Two-mode Rabi model with a Kerr term: lowest level of a sector

A doublet (σz = ±1, σ₊ = σ₋† = |↑⟩⟨↓|) couples to untruncated oscillators a and b. In units of a's quantum,
H = a†a + 0.75b†b + 1.5σz + 0.05a†²a² + 0.2(ab + a†b†)(σ₊ + σ₋).
Enclose the lowest energy E among the states that H connects to |0,0,↑⟩ (no quanta in a, none in b).

Bounds are rounded outwards (lower ones down, upper ones up). Gaps, misses and percentage errors come from the printed numbers.

abσ₋ annihilates |0,0,↑⟩, and a†b†σ₋ and a†b†σ₊ alternately generate |0,0,↑⟩, |1,1,↓⟩, |2,2,↑⟩, |3,3,↓⟩, |4,4,↑⟩, …. In this chain d(n) = ⟨n|H|n⟩ and β(n) = ⟨n−1|H|n⟩², counting sites from 0.
|2j,2j,↑⟩: d(2j) = 2j + 0.75(2j) + 1.5 + 0.05(2j)(2j−1) = 0.2j² + 3.4j + 1.5, β(2j) = 0.04(2j)².
|2j+1,2j+1,↓⟩: d(2j+1) = (2j+1) + 0.75(2j+1) − 1.5 + 0.05(2j+1)(2j) = 0.2j² + 3.6j + 0.25, β(2j+1) = 0.04(2j+1)².
Thus d = 1.5, 0.25, 5.1, 4.05, 9.1, 8.25, 13.5, 12.85, … and β = 0, 0.04, 0.16, 0.36, 0.64, 1, 1.44, 1.96, ….

For any weight q > 0, a link can lower the energy by at most qψ(n)² + (β/q)ψ(n−1)², by a completed square. So H ≥ diag R, with R(n) = d(n) − q(n) − β(n+1)/q(n+1) and q(0) = 0. The weights q(2j) = 1.25(2j) and q(2j+1) = 0.0625(2j+1) give
R(2j) = 0.2j² + 3.4j + 1.5 − 1.25(2j) − 0.64(2j+1) = 0.2j² − 0.38j + 0.86,
R(2j+1) = 0.2j² + 3.6j + 0.25 − 0.0625(2j+1) − 0.032(2j+2) = 0.2j² + 3.411j + 0.1235.
So R = 0.86, 0.1235, 0.68, 3.7345, 0.9, … and E ≥ R(1) = 0.1235.

Now keep sites 0 to 3 exact. For the tail, q(2j) = 2(2j) and q(2j+1) = 1.25(2j+1) give
R(2j) = 0.2j² + 3.4j + 1.5 − 2(2j) − 0.032(2j+1) = 0.2j² − 0.664j + 1.468,
R(2j+1) = 0.2j² + 3.6j + 0.25 − 1.25(2j+1) − 0.02(2j+2) = 0.2j² + 1.06j − 1.04.
Beyond site 3, R(n) ≥ R(4) = 0.94 ≥ x = 0.1862, so there the pivots of H − x, eliminated inwards by p(n) = d(n) − x − β(n+1)/p(n+1), are at least q(n). From q(4) = 8, rounding down:
p(3): 3.8638 − 0.64/8 → 3.7838
p(2): 4.9138 − 0.36/3.7838 → 4.8186
p(1): 0.0638 − 0.16/4.8186 → 0.0305
p(0): 1.3138 − 0.04/0.0305 → 0.0023
All are positive, so E ≥ 0.1862. The state ψ = (15, −100, 8, −1) has Σψ² = 10290 and Σdψ² = 337.5 + 2500 + 326.4 + 4.05 = 3167.95, and the links subtract 2(1500√0.04 + 800√0.16 + 8√0.36) ≥ 1249.6, so ⟨H⟩ ≤ (3167.95 − 1249.6)/10290 ≤ 0.1865.

The coupling lowers the level by S = d(1) − E ≈ 0.0637. Each row is a separate certificate, whose pivots keep more digits than the worked ones.
last site kept | lower (pivots) | upper (chain cut there) | gap/S | time
1 | 0.179 | 0.219 | 0.63 | 4 ms
2 | 0.18633 | 0.18697 | 0.010 | 3 ms
3 | 0.186345 | 0.186359 | 2.2e-4 | 7 ms
4 | 0.18634645 | 0.18634668 | 3.6e-6 | 4 ms
5 | 0.1863465067 | 0.1863465094 | 4.2e-8 | 4 ms

The bound 0.1235 misses by 99% of S, of which 33% is ⟨R⟩ − R(1) and 67% the dropped squares. Uncertified, ⟨a†a⟩ ≈ 0.985, ⟨b†b⟩ ≈ 0.985 and ⟨σz⟩ ≈ −0.942.

Second-order perturbation theory about site 1 gives 0.25 − 0.04/1.25 − 0.16/4.85 ≈ 0.1850, which is too low by 2.1% of S. Without the even links (rotating-wave approximation) the lowest level is in the pair |0,0,↑⟩, |1,1,↓⟩, at 0.875 − √(0.625² + 0.04) ≈ 0.2188, which is too high by 51% of S.

With the couplings scaled by λ, new round weights, and the miss and S taken from each row's upper bound:
λ | bound from the least R | E | its miss/S
0.25 | 0.24200 | [0.24594, 0.24595] | 98%
0.5 | 0.2180 | [0.2338, 0.2339] | 99%
1.5 | −0.014 | [0.109, 0.110] | 89%
2 | −0.206 | [0.006, 0.007] | 88%
3 | −0.726 | [−0.275, −0.274] | 86%